Random isotopes in a harmonic striped square lattice: the zero-point energy

Atoms of mass 1 on the infinite striped square lattice (rows of A sites alternate with rows of B sites) have one displacement x each. An A site (1/2 of all) has 2 AA bonds and 2 AB bonds, and a B site has 2 AB bonds and 2 BB bonds. A bond costs ½K(x_i − x_j)², with K = 1 (AA), 1 (AB) and 2 (BB). Independently, with probability 1/5, each A atom has its mass multiplied by 3.
Bound the quantum ground-state energy per atom, e, with ħ = 1.

Bounds and ranges, including those in percent, are rounded outwards (lower ends down, upper ends up). Gaps and other percentages come from the printed bounds.

Let ξ = 1 or 1/3 be the factor on an A atom's inverse mass, so that ξ_k = ⟨ξᵏ⟩ = 13/15, 37/45, 109/135, 65/81. With D the force-constant matrix in mass-weighted coordinates, e = ½ tr √D per atom. This is 1.063671 to 1.063711 if every ξ = 1, and 0.861746 to 0.861815 if every ξ = 1/3. It is jointly concave in the ξ's and, as a trace norm, jointly convex in their square roots. By Jensen's inequality, the uniform crystal with ξ = 13/15 gives e ≤ 1.03056, and that with ξ = 0.838 ≤ ⟨√ξ⟩² gives e ≥ 1.02306. With Φ the force constants, D has the spectrum of D′ = √Φ M⁻¹ √Φ, which is linear in the ξ's. Raising one ξ lowers D′^(−1/2), and with it the slope of e in any other, so e is also concave in the probability. Two pure domains thus give e ≥ 4/5 × 1.063671 + 1/5 × 0.861746 ≥ 1.02328.

At most μ₀ = 1 mode per atom can have ω > 0. The moments μ_k = tr Dᵏ per atom are sums over closed walks on the atoms. Staying has the weight 4/m on A and 6/m on B, and stepping along a bond −K/m. Using one A atom j times brings a factor ξ_j:
μ₁ = 3 + 2ξ₁ = 71/15
μ₂ = 22 + 2ξ₁ + 8ξ₂ + ξ₁² = 6989/225
μ₃ = 180 + 18ξ₁ + 12ξ₂ + 32ξ₃ + 12ξ₁ξ₂ = 161902/675
μ₄ = 1560 + 176ξ₁ + 100ξ₂ + 18ξ₁² + 64ξ₃ + 8ξ₁ξ₂ + 128ξ₄ + 64ξ₁ξ₃ + 33ξ₂² + 2ξ₁²ξ₂ = 6873847/3375

Now 2e sums ω over the modes, and μ_k sums ω²ᵏ. By Hölder's inequality, e ≤ ½√(μ₀μ₁) ≤ 1.0879 and e ≥ ½√(μ₁³/μ₂) ≥ 0.9238. Polynomials that are nonnegative for ω ≥ 0 and have no odd power beyond ω, summed over the modes, do better:
(ω − 1.5)²(ω − 3)²(ω² + 9ω + 24.75) = ω⁶ − 27ω⁴ + 379.6875ω² − 820.125ω + 501.1875 ≥ 0, so 1640.25e ≤ 501.1875μ₀ + 379.6875μ₁ − 27μ₂ + μ₃, or e ≤ 1.0362.
ω(ω − 2)²(ω − 3)²(31ω³ + 310ω² + 1111ω + 1500) = 31ω⁸ − 842ω⁶ + 8623ω⁴ − 50004ω² + 54000ω ≥ 0, so 108000e ≥ 50004μ₁ − 8623μ₂ + 842μ₃ − 31μ₄, or e ≥ 0.9968.

Such polynomials with n double roots need the moments up to μ_2n, and the best roots are Gauss nodes. The moments are exact, from an expansion in the fluctuations of ξ with the listed number of terms.
n | μ_2n/μ_(2n−1) | terms | e ≥ | e ≤ | gap/upper bound | seconds from n − 1 to n
2 | 8.49 | 176 | 0.997 | 1.036 | 3.8% | 0.002
3 | 9.32 | 666 | 1.0127 | 1.0274 | 1.4% | 0.003
4 | 9.68 | 2291 | 1.0183 | 1.0254 | 0.69% | 0.005
5 | 9.87 | 7509 | 1.0206 | 1.0246 | 0.39% | 0.01
6 | 9.98 | 23983 | 1.02176 | 1.02415 | 0.23% | 0.04
8 | 10.1 | 231874 | 1.02273 | 1.02382 | 0.11% | 0.6
10 | 10.2 | 2156824 | 1.02311 | 1.02370 | 0.058% | 11
The moments haven't caught up with the lower bound from uniform crystals, and 1.02328 ≤ e ≤ 1.02370.

The random mixture lies at most 0.041% above two pure domains. At other probabilities, with n = 9 or the domains for the lower bound:
probability | μ₁ | μ₂ | e ≥ | e ≤ | excess over domains
0.1 | 73/15 | 2402/75 | 1.04347 (domains) | 1.04382 | at most 0.033%
0.25 | 14/3 | 367/12 | 1.01318 (domains) | 1.01370 | at most 0.051%
0.5 | 13/3 | 254/9 | 0.96270 (domains) | 0.96335 | at most 0.067%
0.75 | 4 | 311/12 | 0.91222 (domains) | 0.91280 | at most 0.063%
0.9 | 3.8 | 24.56 | 0.88193 (domains) | 0.88238 | at most 0.051%